Temple and Schur bounds for Fe₃ as a sulfide-bridged linear trimer

Sites 1, 3 are Fe³⁺ (s = 5/2); site 2 is Fe²⁺ (s = 2). H = Σ J Sᵢ·Sⱼ over 3 bonds (model values, cm⁻¹):
J = 330 on 1–3
J = 150 on 2–3
J = 100 on 1–2
Bound E(S), the lowest energy of total spin S, and find the ground state's spin.

Bounds are rounded outwards (lower ones down, upper ones up), and the terms of Schur's sum are rounded up. Errors and differences come from the printed numbers.

With S(…) summing spins, H is H₀ = 330 S₁·S₃ + 100 S(1,3)·S₂ plus V = 50 S₂·S₃. If S(1,3) has spin a, H₀ has Kambe's levels ε = 115 a(a+1) + 50 S(S+1) − 3187.5. Also 50 S₂·S₃ ≥ −50×2×(5/2 + 1) = −350.

By Weyl, a sector's nth level is at least its nth ε − 350; ρ is this bound for n = 2. Its first Kambe state has ⟨H⟩ = η ≥ E, where each bond of V adds J × projection factors × the dot product of the groups it joins. V's squared elements w to other states follow from 6j symbols, and only nonzero ones are listed. Temple gives E ≥ η − Σw/(ρ − η) if η < ρ. The Schur complement gives E ≥ L if L < ρ and Σ w/(ε − 350 − L) ≤ η − L.

S = 1, 3 multiplets: a = 1 at ε = −2857.5, 2 at −2397.5, 3 at −1707.5.
  η = −2857.5 + 50×(1/2)×(−3) = −2932.5, and ρ = −2747.5.
  To a = 2 at −2397.5: w = 50²×24/5 = 12000
  Temple: E ≥ −2932.5 − 12000/185 ≥ −2997.4.
  Schur: L = −2983.4 works, as 12000/235.9 ≤ 50.87 ≤ 50.9.

S = 2, 5 multiplets: a = 0 at ε = −2887.5, 1 at −2657.5, 2 at −2197.5, 3 at −1507.5, …
  η = −2887.5 + 0 = −2887.5, and ρ = −3007.5.
  To a = 1 at −2657.5: w = 50²×35/2 = 43750
  Temple fails, as η ≥ ρ.
  Schur: L = −3165.2 works, as 43750/157.7 ≤ 277.43 ≤ 277.7.

Diagonalization certifies −2960.317 ≤ E(1) ≤ −2960.316. Errors from that upper end, relative to η − E ≈ −2932.5 + 2960.316 = 27.816, with Schur and Ritz keeping the lowest Kambe states exactly:
  Weyl: ≥ −3207.5 (889%)
  Temple: ≥ −2997.4 (133%)
  1 state: ≥ −2983.4 (83%), ≤ −2932.5 (100%)
  2 states: ≥ −2960.381 (0.23%), ≤ −2959.93 (1.4%)
Second-order perturbation theory, −2932.5 − 12000/460 ≈ −2958.6, is too high by 6.2% of η − E.

For other spins Weyl gives E(0) ≥ −2847.5 from a = 2, E(3) ≥ −2707.5 from a = 1, E(4) ≥ −1847.5 from a = 2, and no less for the rest. That leaves S = 1 and 2 open. With every sector diagonalized, E(2) ≤ −3029.1 and any other spin has E ≥ −2960.317, so 2 is lowest, by at least 68.783 cm⁻¹.